Delsarte–Yudin bounds for 82 particles on the sphere S³ with the long-range repulsion −r^(3/2)

N = 82 classical particles lie on the unit sphere in ℝ⁴, and r is the chord between two. The energy E sums −r^(3/2) over all 3321 pairs, and E₀ is its minimum.

Bounds are rounded outwards (lower ones down, upper ones up). Gaps come from the printed bounds.

With t = x·y = 1 − r²/2, a pair has f(t) = −(2 − 2t)^(3/4). The zonal polynomials of S³ are P₁ = t, P₂ = (4t² − 1)/3, P₃ = 2t³ − t, P₄ = (16t⁴ − 12t² + 1)/5, P₅ = (16t⁵ − 16t³ + 3t)/3, P₆ = (64t⁶ − 80t⁴ + 24t² − 1)/7, P₇ = 16t⁷ − 24t⁵ + 10t³ − t, … By the addition theorem, each structure factor S_k = 1 + (1/41) Σ_pairs P_k(t) is a sum of squares. For h = Σ c_k P_k,
E = 3362 c₀ − 41 h(1) + Σ_pairs (f − h) + 41 Σ_(k≥1) c_k S_k,
so E₀ ≥ 3362 c₀ − 41 h(1) if h ≤ f and c₁, c₂, … ≥ 0.

Where should h touch f? The uniform moments are ⟨t^j⟩ = 0, 1/4, 0, 1/8, 0, 5/64, 0, 7/128, 0, … If S₁ to S_m vanished, a particle's 81 partners would have Σ t^j = 82⟨t^j⟩ − 1 = −1, 39/2, −1, 37/4, −1, 173/32, −1, 223/64, −1, … up to j = m. Rule m, the Gauss or Radau quadrature for these sums, puts w partners at each root t of a polynomial. As f's derivatives are nonnegative, its Hermite interpolant there is an h ≤ f. Each has c_k ≥ 0, and proves E₀ ≥ 41 Σ w f. The last column is the rule's own 1 + Σ w P_(m+1)(t), which no real configuration can make negative. All entries are calculated from the unrounded t and w.
m | polynomial | t (w) | f(t) | lower bound | S_(m+1)
1 | 81t + 1 | −0.012 (81) | −1.697 | −5637 | −26
2 | (t + 1)(160t − 37) | −1 (16.03), 0.231 (64.97) | −2.828, −1.381 | −5536.7 | −28
3 | 154t² + 6t − 37 | −0.510 (39.91), 0.471 (41.09) | −2.291, −1.043 | −5506.1 | −14
4 | (t + 1)(222t² − 62t − 37) | −1 (5.64), −0.292 (44.49), 0.571 (30.87) | −2.828, −2.038, −0.8913 | −5499.76 | −15
5 | 68t³ + 6t² − 32t − 1 | −0.716 (19.59), −0.031 (39.77), 0.659 (21.64) | −2.522, −1.721, −0.7499 | −5496.81 | −9.0
6 | (t + 1)(496t³ − 126t² − 186t + 21) | −1 (2.57), −0.557 (25.84), 0.108 (35.32), 0.702 (17.26) | −2.828, −2.344, −1.543, −0.6780 | −5495.945 | −8.7
7 | 416t⁴ + 80t³ − 282t² − 30t + 21 | −0.820 (10.39), −0.348 (27.67), 0.240 (29.13), 0.736 (13.81) | −2.635, −2.104, −1.368, −0.6200 | −5495.537 | −4.7
8 | (t + 1)(560t⁴ − 64t³ − 336t² + 24t + 21) | −1 (1.29), −0.711 (14.77), −0.230 (27.13), 0.306 (25.47), 0.749 (12.34) | −2.828, −2.515, −1.965, −1.279, −0.5955 | −5495.4299 | −2.8
9 | 144t⁵ + 80t⁴ − 112t³ − 48t² + 15t + 3 | −0.896 (4.79), −0.597 (16.08), −0.154 (25.04), 0.336 (23.3), 0.754 (11.79) | −2.717, −2.389, −1.872, −1.237, −0.5869 | −5495.4046 | 2.5
At m = 10, the rule has a root outside (−1, 1). Rule 9 has S₁₁ = 8.1, S₁₂ = −1.1, S₁₃ = −3.8, S₁₄ = 2.0, S₁₅ = 0.59.

For an explicit h of degree 6, round the nodes to −1, −0.6, −0.6, 0.1, 0.1, 0.7, 0.7 (doubled where h is tangent). Calculated unrounded and shown to 6 decimals, f's divided differences are
order 0: −2.828427, −2.392558, −2.392558, −1.554012, −1.554012, −0.681732, −0.681732
order 1: 1.089673, 1.121512, 1.197923, 1.29501, 1.453801, 1.704329
order 2: 0.079597, 0.109159, 0.138696, 0.264651, 0.417547
order 3: 0.026874, 0.042196, 0.096889, 0.254827
order 4: 0.013929, 0.042071, 0.121491
order 5: 0.016555, 0.061092
order 6: 0.026198
h = −2.828427 + 1.089673(t + 1) + 0.079597(t + 1)(t + 0.6) + 0.026874(t + 1)(t + 0.6)² + 0.013929(t + 1)(t + 0.6)²(t − 0.1) + 0.016555(t + 1)(t + 0.6)²(t − 0.1)² + 0.026198(t + 1)(t + 0.6)²(t − 0.1)²(t − 0.7)
= −1.681829 + 1.261989t + 0.155782t² + 0.055942t³ + 0.039964t⁴ + 0.050613t⁵ + 0.026198t⁶
= −1.635841 + 1.305776 P₁ + 0.150369 P₂ + 0.053277 P₃ + 0.022723 P₄ + 0.00949 P₅ + 0.002865 P₆.
Here f − h = (t + 1)(t + 0.6)²(t − 0.1)²(t − 0.7)² f⁽⁷⁾(ξ)/5040 ≥ 0, h(1) = −0.091341 and E₀ ≥ −5495.96.

Rule 9 violates S₁₂ ≥ 0. Linear programs go further, with h ≤ f proved in interval arithmetic.
degree | k > 9 held at S_k ≈ 0 | nearest shells t (w) with w ≥ 0.01, uncertified | lower bound | next S_k ≤ −0.002 (k ≤ 28) | seconds
12 | 12 | −0.149 (24.8), 0.337 (23.2), 0.754 (11.78) | −5495.4041 | S₁₃ = −4.6 | 0.06
13 | 12, 13 | −0.068 (17.93), 0.35 (21.85), 0.756 (11.63) | −5495.4003 | S₁₄ = −2.5 | 0.07
14 | 12, 13, 14 | 0.02 (12.95), 0.362 (20.35), 0.756 (11.53) | −5495.3980 | S₁₅ = −2.9 | 0.07
15 | 12, 13, 14, 15 | 0.127 (11.29), 0.38 (17.56), 0.757 (11.41) | −5495.3960 | S₁₆ = −1.1 | 0.07
28 | 12, 13, 14, 15, 16, 19, 20, 23, 24, 25 | 0.165 (11.43), 0.389 (16.14), 0.757 (11.37) | −5495.3954 | – | 0.1

The best of 443 numerical descents has, numerically, 18 kinds of site, with t from −0.999 to 0.819. Its verified energy gives −5495.3954 ≤ E₀ ≤ −5495.3679. Random positions average −5430.18, so the correlation energy (the amount that the upper bound saves) is 65.19. Relative to the correlation energy, the gap is 217% at degree 1, 63% at 2, 16% at 3, 6.7% at 4, 2.2% at 5, 0.89% at 6, 0.26% at 7, 0.095% at 8, 0.056% at 9, 0.056% at 12, 0.050% at 13, 0.046% at 14, 0.043% at 15 and 0.042% at 28.

Of the remaining gap of 0.0275, Σ (f − h) supplies 49.7% (all shares are uncertified, and from unrounded values). Here the trial's pairs are assigned to the relaxed optimum's nearest shell in t, for the first 7 of 10:
r | partners, relaxed | partners, trial | share of gap
0.696 | 11.4 | 11.93 | 44.6%
1.106 | 16.1 | 15.34 | 4.7%
1.292 | 11.4 | 11.93 | 0.3%
1.536 | 18.1 | 10.59 | 0.1%
1.609 | 3.36 | 13.29 | under 0.1%
1.730 | 7.85 | 5.02 | under 0.1%
1.842 | 8.31 | 6.63 | under 0.1%
The S_k supply 50.3%, with 16.4% from those that the next table leaves out. Forbidding P_k at degree 28 adds the last column to the relative gap. A 0 means zero within the solvers' tolerance.
k | c_k | relaxed S_k | trial S_k | share of gap | loss
1 | 1.31 | 0 | 1.7×10⁻¹⁰ | under 0.1% | 3800%
2 | 0.153 | 0 | 2.7×10⁻⁶ | 0.1% | 175%
7 | 0.00308 | 0 | 0.0081 | 3.7% | 0.73%
8 | 0.00115 | 0 | 0.044 | 7.6% | 0.16%
9 | 0.000275 | 0 | 0.34 | 13.8% | 0.025%
10 | 0 | 4.2 | 5.2 | 0% | 0
11 | 0 | 4.0 | 1.3 | 0% | 0
12 | 6.68×10⁻⁵ | 0 | 0.87 | 8.7% | 0.0036%

No slack term can exceed the gap, so a ground state has every r ≥ 0.2 (by interval bounds on the last f − h; the trial's least is 0.602) and S₁ ≤ 0.0275/(41c₁) ≤ 0.00052, or |Σx| ≤ 0.21.